Bounds on the spin states of a triangle of two-orbital ions with seven electrons

The cluster has six orbitals and seven electrons, with model parameters in eV:
- ions A, B and C: orbitals a and b at ε = 0, with b raised by 0.5; U = 2.5, J = 0.5
Each atom has Σ εᵢnᵢ + U Σ nᵢ↑nᵢ↓, plus Kanamori's (U − 5J/2)nᵢnⱼ − 2J Sᵢ·Sⱼ + J(c†ᵢ↑c†ᵢ↓cⱼ↓cⱼ↑ + h.c.) for each pair of its orbitals. The hopping −t Σσ (c†ᵢσ cⱼσ + h.c.) has t = 0.6 for A(a)–B(a), B(a)–C(a) and A(a)–C(a).

E(S) is this finite model's lowest energy with total spin S, measured from 8.5 eV, the rounded minimum without hopping. Which spin is lowest, and how much of the Hilbert space does a proof need?

Bounds are rounded outwards (lower ones down, upper ones up, after a tiny safety margin that can shift even round values). Unless stated otherwise, differences and percentages come from the printed numbers, and those marked ≤ are rounded up.

Write n(s) for an atom with n electrons and spin s. The atomic multiplets used below are
- A, B and C: 1(1/2) at 0.5; 2(1) at 1.5; 2(0) at 2.5; 3(1/2) at 5.5

Sort the states of spin S into classes by the multiplet on each atom, merging classes that differ by a symmetry of the bond pattern. If a state's parts have lengths xₖ, then ⟨H⟩ ≥ Σ fₖxₖ² − 2Σ τₖₗxₖxₗ, where fₖ is class k's atomic energy and τₖₗ, for l < k, is the norm of the hopping between two classes. So this comparison matrix's lowest eigenvalue bounds E(S) from below. H also conserves the parity of the electron count in each of {A(a), B(a), C(a)}, A(b), B(b) and C(b), so each parity sector can have its own matrix, and E(S) is at least the least of their bounds. Numerically a lowest state lies in (even, odd, odd, odd) for S = 1/2, 3/2 and 5/2. There the matrix has four classes for S = 1/2, three classes for S = 3/2 and one class for S = 5/2. Hopping within a class lowers f by the amount shown.

class | A B C | f | τ to earlier rows, S = 1/2 | τ to earlier rows, S = 3/2 | τ to earlier rows, S = 5/2 | x² at the bound, S = 5/2 | true weight
1 | 3(1/2) 2(1) 2(1) | 0 | 0.600 within | 0.900 within | 1.20 within | 1.000 | 1.000
2 | 3(1/2) 2(1) 2(0) | 1 | 0.600 to 1, 0.520 within | 0.671 to 1, 0.900 within | no such state | – | –
3 | 3(1/2) 2(0) 2(0) | 2 | 0.735 to 2, 0.600 within | no such state | no such state | – | –
4 | 3(1/2) 3(1/2) 1(1/2) | 3 | 1.35 to 1, 0.949 to 2, 0.671 to 3 | 1.20 to 1, 1.20 to 2 | no such state | – | –

With their entries unrounded, the matrices' lowest eigenvalues are at least −1.5701, −1.7929 and −1.2001. Next, keep all states below a cut in f. Alone they give an upper bound. Keeping their coupling to the rest, whose own block is replaced by floors from its comparison matrix, gives a lower bound. For S = 5/2 the cuts keep 6, 6 and 6 of 6 states. The last row is a verified diagonalization, and the others took 0.5 s in all.

method | E(1/2) | E(3/2) | E(5/2)
classes by charge alone | ≥ −1.929 | ≥ −1.956 | ≥ −1.201
classes by multiplet | ≥ −1.571 | ≥ −1.793 | ≥ −1.201
classes by multiplet and parity | ≥ −1.571 | ≥ −1.793 | ≥ −1.201
cut at 1 eV | [−1.421, −0.599] | [−1.345, −0.899] | [−1.201, −1.199]
cut at 3 eV | [−0.874, −0.796] | [−1.056, −1.031] | [−1.201, −1.199]
cut at 6 eV | [−0.874, −0.873] | [−1.056, −1.055] | [−1.201, −1.199]
all states | [−0.8739, −0.8738] | [−1.0559, −1.0558] | [−1.2001, −1.1999]

For S = 5/2 the multiplet bound in the sector shown is tight to 10⁻⁶ eV before rounding. The ground state is a sextet, and the quartet is 144.0 to 144.3 meV higher. Given its upper bound, the rows down to the cut at 3 eV already exclude the other spins shown. Comparing the bounds by multiplet and parity with each other would wrongly favour S = 3/2.

With every hopping scaled, the bound by multiplet and parity and a numerical eigenvector give these brackets.

factor | E(1/2) | E(3/2) | E(5/2) | width/|E(5/2)|
0.25 | [−0.216, −0.173] | [−0.290, −0.240] | [−0.30001, −0.29999] | ≤0.01%
0.5 | [−0.568, −0.385] | [−0.709, −0.501] | [−0.60001, −0.59999] | ≤0.01%
1.5 | [−2.752, −1.409] | [−3.013, −1.630] | [−1.80001, −1.79999] | ≤0.01%
2 | [−3.998, −1.968] | [−4.282, −2.213] | [−2.40001, −2.39999] | ≤0.01%